The order of the low levels of Li₂⁴⁺ beside two charges −1 (square, R = 0.8 bohr)

Two electrons move in the continuum around fixed point charges: Li(1), X(1), Li(2) and X(2) go round a square of side R, where R = 0.8. In atomic units Ĥ = h₁ + h₂ + 1/r₁₂, with h = −∇²/2 − 3/r_Li(1) + 1/r_X(1) − 3/r_Li(2) + 1/r_X(2). Energies omit the Coulomb energy among the centres, −4·3/0.8 + 1/1.1314 + 9/1.1314 ≈ −6.161. The point group is D2h, with Li(1) at (0.57, 0, 0), X(1) at (0, 0.57, 0), Li(2) at (−0.57, 0, 0) and X(2) at (0, −0.57, 0). Levels are numbered 1¹Ag, 2¹Ag, … in each sector. How much of their order can be proved?

Bounds are rounded outwards (lower ones down, upper ones up). Gaps come from the printed numbers.

The states of h below −0.41 are counted by the eigenvalues above 1 of its Birman–Schwinger kernel. Expanding that in 2024 Sturmians, with a bound on the rest, shows that eigenvalue number 31 is at most 0.985, so there are only 30: 8×ag + 5×b₃u + 5×b₁u + 5×b₂u + 2×b₂g + 2×b₁g + 2×b₃g + au. Gaussian orbitals |i⟩ approximate those, and b₃u + 2×ag + b₂g + b₁g + b₁u + b₂u more allow for correlation. Bounds on their residuals prove h ≥ Σ eᵢ|i⟩⟨i| − 0.41(1 − P), where P projects on all 37. These are the main ones used below, with their radius about the centre of |charge|, their mean inverse distance from each kind of centre (which shows where they sit) and their e:

orbital | √⟨r²⟩ | ⟨1/r_Li(1)⟩ | ⟨1/r_X(1)⟩ | e
1ag | 0.766 | 1.93 | 1.26 | −5.122
1b₃u | 0.887 | 1.96 | 1.10 | −4.075
1b₁u | 1.63 | 0.75 | 0.73 | −1.700
2ag | 2.19 | 0.63 | 0.56 | −1.493
1b₂u | 1.9 | 0.67 | 0.74 | −1.490
2b₃u | 2.6 | 0.57 | 0.47 | −1.204
3ag | 2.4 | 0.56 | 0.54 | −1.011
1b₂g | 2.6 | 0.50 | 0.47 | −0.960
1b₁g | 2.7 | 0.47 | 0.47 | −0.921

Without repulsion a configuration has its bare energy, the sum of its e. A state with an electron outside P is only known to lie above −5.122 − 0.41 = −5.532, a ceiling on every bound from these orbitals. Bazley's projection restores part of the repulsion: by Cauchy–Schwarz, 1/r₁₂ is at least the operator that is (Q r₁₂ Q)⁻¹ on a set Q of configurations and 0 elsewhere, so that replacement lowers every level. Here Q holds all 1369 products, and the true Ĥ in the same space gives upper bounds (25 s). Each gap is relative to the level's distance below the one-electron ion at −5.116.

level | leading configuration (uncertified) | its bare energy | lower | upper | gap
1¹Ag | (1ag)² 94% | −5.122 − 5.122 = −10.244 | −9.073 | −8.999 | 1.9%
1³B₃u | 1ag 1b₃u over 99% | −5.122 − 4.075 = −9.197 | −8.413 | −8.386 | 0.83%
1¹B₃u | 1ag 1b₃u 96% | −5.122 − 4.075 = −9.197 | −7.636 | −7.444 | 8.2%
2¹Ag | (1b₃u)² 91% | −4.075 − 4.075 = −8.150 | −6.943 | −6.793 | 8.9%
1³B₁u | 1ag 1b₁u 95% | −5.122 − 1.700 = −6.822 | −6.193 | −6.171 | 2.1%
1¹B₁u | 1ag 1b₁u 91% | −5.122 − 1.700 = −6.822 | −6.141 | −6.105 | 3.6%
1³Ag | 1ag 2ag 96% | −5.122 − 1.493 = −6.615 | −6.120 | −6.104 | 1.6%
3¹Ag | 1ag 2ag 90% | −5.122 − 1.493 = −6.615 | −6.078 | −6.043 | 3.8%
1³B₂u | 1ag 1b₂u 94% | −5.122 − 1.490 = −6.612 | −6.047 | −6.025 | 2.4%
1¹B₂u | 1ag 1b₂u 90% | −5.122 − 1.490 = −6.612 | −6.018 | −5.988 | 3.4%
2³B₃u | 1ag 2b₃u 93% | −5.122 − 1.204 = −6.326 | −5.894 | −5.873 | 2.8%
2¹B₃u | 1ag 2b₃u 87% | −5.122 − 1.204 = −6.326 | −5.873 | −5.836 | 5.1%
2³Ag | 1ag 3ag 83% | −5.122 − 1.011 = −6.133 | −5.686 | −5.664 | 4.0%
4¹Ag | 1ag 3ag 77% | −5.122 − 1.011 = −6.133 | −5.677 | −5.648 | 5.5%
1³B₂g | 1ag 1b₂g 85% | −5.122 − 0.960 = −6.082 | −5.669 | −5.650 | 3.6%
1¹B₂g | 1ag 1b₂g 84% | −5.122 − 0.960 = −6.082 | −5.669 | −5.649 | 3.8%
1³B₁g | 1ag 1b₁g 85% | −5.122 − 0.921 = −6.043 | −5.649 | −5.630 | 3.7%
1¹B₁g | 1ag 1b₁g 84% | −5.122 − 0.921 = −6.043 | −5.648 | −5.628 | 3.9%

The same calculation puts every other level at −5.606 or above, so exactly 10·1 + 8·3 = 34 states lie lower, counting each level's spin and spatial degeneracy. The proved order is 1¹Ag < 1³B₃u < 1¹B₃u < 2¹Ag < 1³B₁u < {1¹B₁u, 1³Ag} < {3¹Ag, 1³B₂u} < 1¹B₂u < {2³B₃u, 2¹B₃u} < {2³Ag, 4¹Ag, 1³B₂g, 1¹B₂g, 1³B₁g, 1¹B₁g}, with chains of overlapping enclosures in braces. Within braces, 2³Ag and 1³B₂g lie below 1³B₁g and 1¹B₁g; 1¹B₂g lies below 1¹B₁g.

Separate Temple–Lehmann bounds with correlated Gaussians narrow 1¹Ag to [−9.005232, −9.005136], 1³B₃u to [−8.387838, −8.387736], 1¹B₃u to [−7.465837, −7.465429] and 2¹Ag to [−6.80971, −6.80920].

Where one configuration makes up at least half of both a triplet and a singlet of the same symmetry, the best of these enclosures test Hund's rule. The means are those of the pure configuration in each spin:

configuration | levels | ⟨r₁₂⟩ | ⟨1/r₁₂⟩ | singlet − triplet | lower level
1ag 1b₃u | 1³B₃u, 1¹B₃u | 1.37, 0.730 | 0.812, 1.89 | [0.921899, 0.922409] | triplet
1ag 1b₁u | 1³B₁u, 1¹B₁u | 1.72, 1.60 | 0.688, 0.804 | [0.030, 0.088] | triplet
1ag 2ag | 1³Ag, 3¹Ag | 2.18, 2.15 | 0.536, 0.622 | [0.026, 0.077] | triplet
1ag 1b₂u | 1³B₂u, 1¹B₂u | 1.89, 1.82 | 0.626, 0.698 | [0.007, 0.059] | triplet
1ag 2b₃u | 2³B₃u, 2¹B₃u | 2.50, 2.48 | 0.480, 0.538 | [0.000, 0.058] | undecided
1ag 3ag | 2³Ag, 4¹Ag | 2.31, 2.30 | 0.530, 0.569 | [−0.013, 0.038] | undecided
1ag 1b₂g | 1³B₂g, 1¹B₂g | 2.49, 2.49 | 0.483, 0.503 | [−0.019, 0.020] | undecided
1ag 1b₁g | 1³B₁g, 1¹B₁g | 2.61, 2.60 | 0.460, 0.475 | [−0.018, 0.021] | undecided